Bounds on ground-state correlations in the Kondo lattice model on the chain at n = 2/3

Spin-½ electrons move on an infinite one-dimensional lattice. Each site i also has a localized spin ½, labelled i′. The bonds are j–(j+1). Each site has two bonds.

  H = −Σ_bonds t T_ij + Σ_sites J_K S_i·S_i′,

with T_ij = Σ_σ (c†_iσ c_jσ + h.c.), n_i = n_i↑ + n_i↓ and S_i the spin at i. Here t = 1 and J_K = 0.5. There are n = 2/3 electrons per site, and e is the ground-state energy per site. What can be proved about ⟨S_0·S_0′⟩ and ⟨T_01⟩ and about other local means, in any ground state averaged over the translations and point symmetries of H?

Bounds and proved ranges are rounded outwards (lower ends down, upper ends up), and a tiny safety margin can shift even round values. Percentages and ratios come from the printed numbers.

Averaging also over spin rotations changes none of the means bounded here. The state's expectation values (moments) have the given density, and obey four more kinds of constraint. Minimizing and maximizing a mean over all symmetric moments that do so is a semidefinite program, whose dual certifies the range.

Positivity: ⟨O†O⟩ ≥ 0 for every O on one bond, and for all linear combinations of the following. Operators are taken from windows: those of radius 0 to 3, counted in bonds, around the site 0 hold 1, 3, 5 and 7 sites. The largest supplies c_i; {b_i, S_i′ c_i}. That of radius 2 supplies S_i; {n_i, n_i², S_i S_i′}; c_i c_i; c†_i c_j; c_i c_j; ñ_i c_j; S_i c_j; c†_i c_j c_j; S_i S_j; c†_i c_j c_k; ñ_i c_l. Here a pair i, j is a bond; a triple i, j, k is any three connected sites; l is two bonds from i; ñ_i = n_i − 1; b_iσ = (2n_i,−σ − 1)c_iσ. Adjoints and all spin components are included, and an index may be primed. These involve 721 moments and give e ≥ −1.1537.

Energy: a ground state lies below every trial state. Uncorrelated sites, filled at random so as to minimize just the on-site terms, have energy −0.25. A Fermi sea among frozen local spins (hardly any net spin) gives e ≤ −1.1099. Matrix-product states of bond dimension 16, 40 and 100 give e ≤ −1.1179, −1.1215 and −1.1219, the last with Sᶻ = 1/6 per cell. So the moments' energy is held below −1.1219.

Stationarity: ⟨[H, O]⟩ = 0 for every number-conserving O. A search among O of low degree gave 16 independent equations with no new moments, raising the bound to −1.1534.

Stability: the state is a ground state of H − μN for some chemical potential μ, so ⟨O†[H − μN, O]⟩ ≥ 0. This is imposed for linear combinations of one-site operators from the window of radius 2. Since μ is unknown, they have to conserve N. For Hermitian O it is the sum rule ⟨[O, [H, O]]⟩ ≥ 0, and with d_i = n_i↑ n_i↓ and X_ij = Σ_σ (c†_iσ c_jσ + h.c.) n_i,−σ:
  O = n_0 gives 2⟨T_01⟩ ≥ 0;
  O = d_0 gives 2⟨X_01⟩ ≥ 0;
  O = Sᶻ_0 gives −(1/3)⟨S_0·S_0′⟩ + 0.5⟨T_01⟩ ≥ 0.

The table has the proved ranges as constraints are added, and then as some are weakened again.
constraints | ⟨S_0·S_0′⟩ | ⟨T_01⟩ | seconds
single bonds and energy | −0.425 to 0.144 | 0.909 to 1.334 | 0.1
positivity and energy | −0.233 to 0.018 | 1.005 to 1.132 | 5
+ stationarity | −0.199 to 0.009 | 1.022 to 1.130 | 5
+ stability | −0.199 to −0.033 | 1.022 to 1.126 | 4
all four, with the mean-field ceiling −1.1099 | −0.216 to −0.032 | 1.001 to 1.126 | 4
no energy ceiling | −0.425 to 0.001 | −0.001 to 1.126 | 4
no energy ceiling and no stability | −0.427 to 0.167 | −1.130 to 1.130 | 4
For ⟨S_0·S_0′⟩, stationarity narrows the range by 17%, and stability then narrows it by 20%. With no ceiling it is 2.6 times as wide, and there stability cuts 28% of the range. For ⟨T_01⟩, stationarity narrows the range by 15%, and stability then narrows it by 3.7%. With no ceiling it is 11 times as wide, and there stability cuts 50% of the range.

With all constraints, and P_ij = c†_i↑ c†_i↓ c_j↓ c_j↑ + h.c., the proved ranges are these, beside uncertified values.
mean | bonds apart | proved range | best trial state | mean field
⟨d_0⟩ | 0 | 0.080 to 0.126 | 0.104 | 0.108
⟨T_01⟩ | 1 | 1.022 to 1.126 | 1.080 | 1.097
⟨T_02⟩ | 2 | 0.379 to 0.640 | 0.519 | 0.544
⟨T_03⟩ | 3 | −0.214 to 0.156 | −0.004 | 0.000
⟨S_0·S_0′⟩ | 0 | −0.199 to −0.033 | −0.084 | −0.026
⟨S_0·S_1⟩ | 1 | −0.136 to −0.077 | −0.110 | −0.113
⟨S_0′·S_1′⟩ | 1 | −0.476 to 0.250 | −0.106 | −0.125
⟨S_0·S_2⟩ | 2 | −0.088 to 0.018 | −0.027 | −0.029
⟨S_0′·S_2′⟩ | 2 | −0.744 to 0.250 | −0.118 | −0.125
⟨S_0·S_3⟩ | 3 | −0.134 to 0.129 | 0.005 | 0.003
⟨S_0′·S_3′⟩ | 3 | −0.747 to 0.250 | 0.237 | 0.250
⟨n_0 n_1⟩ | 1 | 0.248 to 0.347 | 0.292 | 0.291
⟨n_0 n_2⟩ | 2 | 0.339 to 0.475 | 0.408 | 0.407
⟨n_0 n_3⟩ | 3 | 0.326 to 0.538 | 0.442 | 0.444
⟨P_01⟩ | 1 | 0.097 to 0.196 | 0.141 | 0.148
⟨P_02⟩ | 2 | −0.033 to 0.119 | 0.033 | 0.036

The sign of the spin correlation is antiferromagnetic for ⟨S_0·S_0′⟩ and ⟨S_0·S_1⟩, and left open for ⟨S_0′·S_1′⟩, ⟨S_0·S_2⟩, ⟨S_0′·S_2′⟩, ⟨S_0·S_3⟩ and ⟨S_0′·S_3′⟩. The ranges exclude the mean-field value of ⟨S_0·S_0′⟩. The energy itself is known to 3.6% of the 0.8719 gained over the uncorrelated sites: −1.1534 ≤ e ≤ −1.1219.